The equation of state of the depleted Kondo model on a chain with triangles, hexagons and four sites per cell

Spin-½ electrons move on an infinite one-dimensional lattice with sites A, B, C and D in each cell. Each site i of kind B, C or D also has a localized spin ½, labelled i′. Each cell's bonds, with the far end's cell offset in brackets, are of five types:
  α: A–D, A–D(1)
  β: B–C
  γ: B–D
  δ: C–C(1)
  ζ: D–D(1)
Coordination numbers are 2 for A and B, 3 for C, and 5 for D.

  H = −Σ_bonds t T_ij + Σ_sites J_K S_i·S_i′,

with T_ij = Σ_σ (c†_iσ c_jσ + h.c.), n_i = n_i↑ + n_i↓ and S_i the spin at i. Here t = 1; J_K = 0 on A; J_K = −4 on B, C and D. Let e(n) be the ground-state energy per site at n electrons per site. What do bounds on it prove about the chemical potential, the charge gap at n = 1/4 and phase separation?

Bounds are rounded outwards (lower ones down, upper ones up), and the lines' intercepts down. Percentages come from the printed numbers.

Lower bounds come from Anderson's argument. In a symmetry-averaged state equivalent terms have equal means, so one cell of H − μ Σ n_i has the same mean as any cluster operator h with the same total coefficient for each type of term. That mean is at least the lowest level of h over all particle numbers, or the sum of these if several clusters share h. The coefficients are optimized on the sites A0 B0 D0 D1 (I) and B0 C0 D0 C1 (II), and then on A0 B0 C0 D0 D1 and C0 B1 C1 D1 C2, there with T_ij and S_i·S_j allowed on further pairs, in 6 s a point. Sites are named by position, so B1 is site B of cell 1. Upper bounds are from matrix-product states of bond dimension up to 56. The gap between the two is given relative to the energy that the upper bound gains over uncorrelated sites, filled at random so as to minimize just the on-site terms.

At n = 1/4, with sites numbered from 1 as listed, the coefficients on four sites, at μ = −3.33, round to
  h on I = −1.21 T_13 − 0.79 T_14 − 0.46 T_23 − T_34 − 1.67 S_2·S_2′ − 2.38 S_3·S_3′ − 1.49 S_4·S_4′ + 3.33 n_1 + 0.78 n_2 + 1.89 n_3 + 1.28 n_4.
  h on II = −T_12 − 0.54 T_13 − T_24 − 2.33 S_1·S_1′ − 3.11 S_2·S_2′ − 0.89 S_4·S_4′ − 0.13 S_3·S_3′ + 2.55 n_1 + 2.32 n_2 + 1.01 n_4 + 0.16 n_3.
With 0, 1, 2, … electrons the lowest levels are about 0.00, −0.535, −0.531, −0.07, 1.12, 3.44, 6.34, 10.35, 14.56 on I; 0.00, −0.213, −0.211, −0.04, 0.45, 2.14, 4.20, 7.76, 12.08 on II. The proved minima give e ≥ [−0.5347 − 0.2129 − 3.33]/4 ≥ −1.020.

The table's other lower bounds, including all those on 5 sites, come from separate certificates that are not shown. Unless stated otherwise, what follows uses the better lower bound in each row. Each certificate holds at every density, as a line of slope μ below e(n).
n | lower bound, 4 sites | lower bound, 5 sites | upper bound | uncorrelated sites | gap | the better bound's line
1/8 | −0.540 | −0.540 | −0.476 | −0.125 | 18% | −0.001 − 4.317n
1/4 | −1.020 | −0.995 | −0.822 | −0.250 | 30% | −0.149 − 3.385n
1/2 | −1.760 | −1.693 | −1.383 | −0.500 | 35% | −0.646 − 2.095n
3/4 | −2.107 | −2.001 | −1.669 | −0.750 | 36% | −1.518 − 0.645n
1 | −2.115 | −1.978 | −1.750 | −0.750 | 23% | −2.572 + 0.594n
5/4 | −1.884 | −1.771 | −1.598 | −0.750 | 20% | −3.076 + 1.044n
3/2 | −1.501 | −1.426 | −1.258 | −0.500 | 22% | −4.026 + 1.733n
13/8 | −1.233 | −1.180 | −1.029 | −0.375 | 23% | −4.781 + 2.216n
7/4 | −0.894 | −0.861 | −0.755 | −0.250 | 21% | −5.816 + 2.831n
Exactly, e(0) = 0 and e(2) = 0.

Since e is convex, its slopes on either side of n lie between those of any chords to a lower and a higher density. The best chords give:
  n = 1/8: μ ≥ (−0.540 − 0)/0.125 ≥ −4.32 and μ ≤ (−0.822 + 0.540)/0.125 ≤ −2.25
  n = 1/4: μ ≥ (−0.995 − 0)/0.25 ≥ −3.98 and μ ≤ (−1.383 + 0.995)/0.25 ≤ −1.55
  n = 1/2: μ ≥ (−1.693 + 0.476)/0.375 ≥ −3.25 and μ ≤ (−1.750 + 1.693)/0.5 ≤ −0.11
  n = 3/4: μ ≥ (−2.001 + 0.822)/0.5 ≥ −2.36 and μ ≤ (−1.598 + 2.001)/0.5 ≤ 0.81
  n = 1: μ ≥ (−1.978 + 1.383)/0.5 ≥ −1.19 and μ ≤ (−1.258 + 1.978)/0.5 ≤ 1.44
  n = 5/4: μ ≥ (−1.771 + 1.750)/0.25 ≥ −0.09 and μ ≤ (−1.029 + 1.771)/0.375 ≤ 1.98
  n = 3/2: μ ≥ (−1.426 + 1.598)/0.25 ≥ 0.68 and μ ≤ (−0.755 + 1.426)/0.25 ≤ 2.69
  n = 13/8: μ ≥ (−1.180 + 1.598)/0.375 ≥ 1.11 and μ ≤ (0 + 1.180)/0.375 ≤ 3.15
  n = 7/4: μ ≥ (−0.861 + 1.258)/0.25 ≥ 1.58 and μ ≤ (0 + 0.861)/0.25 ≤ 3.45
The charge gap at n = 1/4, the jump of the slope, is at most −1.55 + 3.98 = 2.43. Chords cannot show that it is positive.

If two densities coexist, e is linear between them. That rules out these pairs, and any that enclose them:
  0 and 1/2: mixed with weights 3/4 and 1/4, they have energy at least −0.424, but e(1/8) ≤ −0.476;
  1/4 and 1: mixed with weights 2/3 and 1/3, they have energy at least −1.323, but e(1/2) ≤ −1.383;
  1/2 and 5/4: mixed with weights 1/3 and 2/3, they have energy at least −1.745, but e(1) ≤ −1.750;
  3/4 and 13/8: mixed with weights 3/7 and 4/7, they have energy at least −1.532, but e(5/4) ≤ −1.598;
  1 and 7/4: mixed with weights 1/3 and 2/3, they have energy at least −1.234, but e(3/2) ≤ −1.258;
  3/2 and 2: mixed with weights 1/2 and 1/2, they have energy at least −0.713, but e(7/4) ≤ −0.755.

At a given μ the density minimizes e − μn. A line a + sn and a trial value Φ of e − μn then require a + (s − μ)n ≤ Φ.
  At μ = −3 the state with n = 1/8 reaches −0.101, so n ≥ (−0.101 + 0.001)/(−4.317 + 3) ≥ 0.07 and n ≤ (−0.101 + 1.518)/(−0.645 + 3) ≤ 0.61.
  At μ = −1.5 the state with n = 1/2 reaches −0.633, so n ≥ (−0.633 + 0.149)/(−3.385 + 1.5) ≥ 0.25 and n ≤ (−0.633 + 2.572)/(0.594 + 1.5) ≤ 0.93.
  At μ = 0 the state with n = 1 reaches −1.750, so n ≥ (−1.750 + 0.646)/(−2.095) ≥ 0.52 and n ≤ (−1.750 + 3.076)/1.044 ≤ 1.28.
  At μ = 1.5 the state with n = 3/2 reaches −3.508, so n ≥ (−3.508 + 2.572)/(0.594 − 1.5) ≥ 1.03 and n ≤ (−3.508 + 5.816)/(2.831 − 1.5) ≤ 1.74.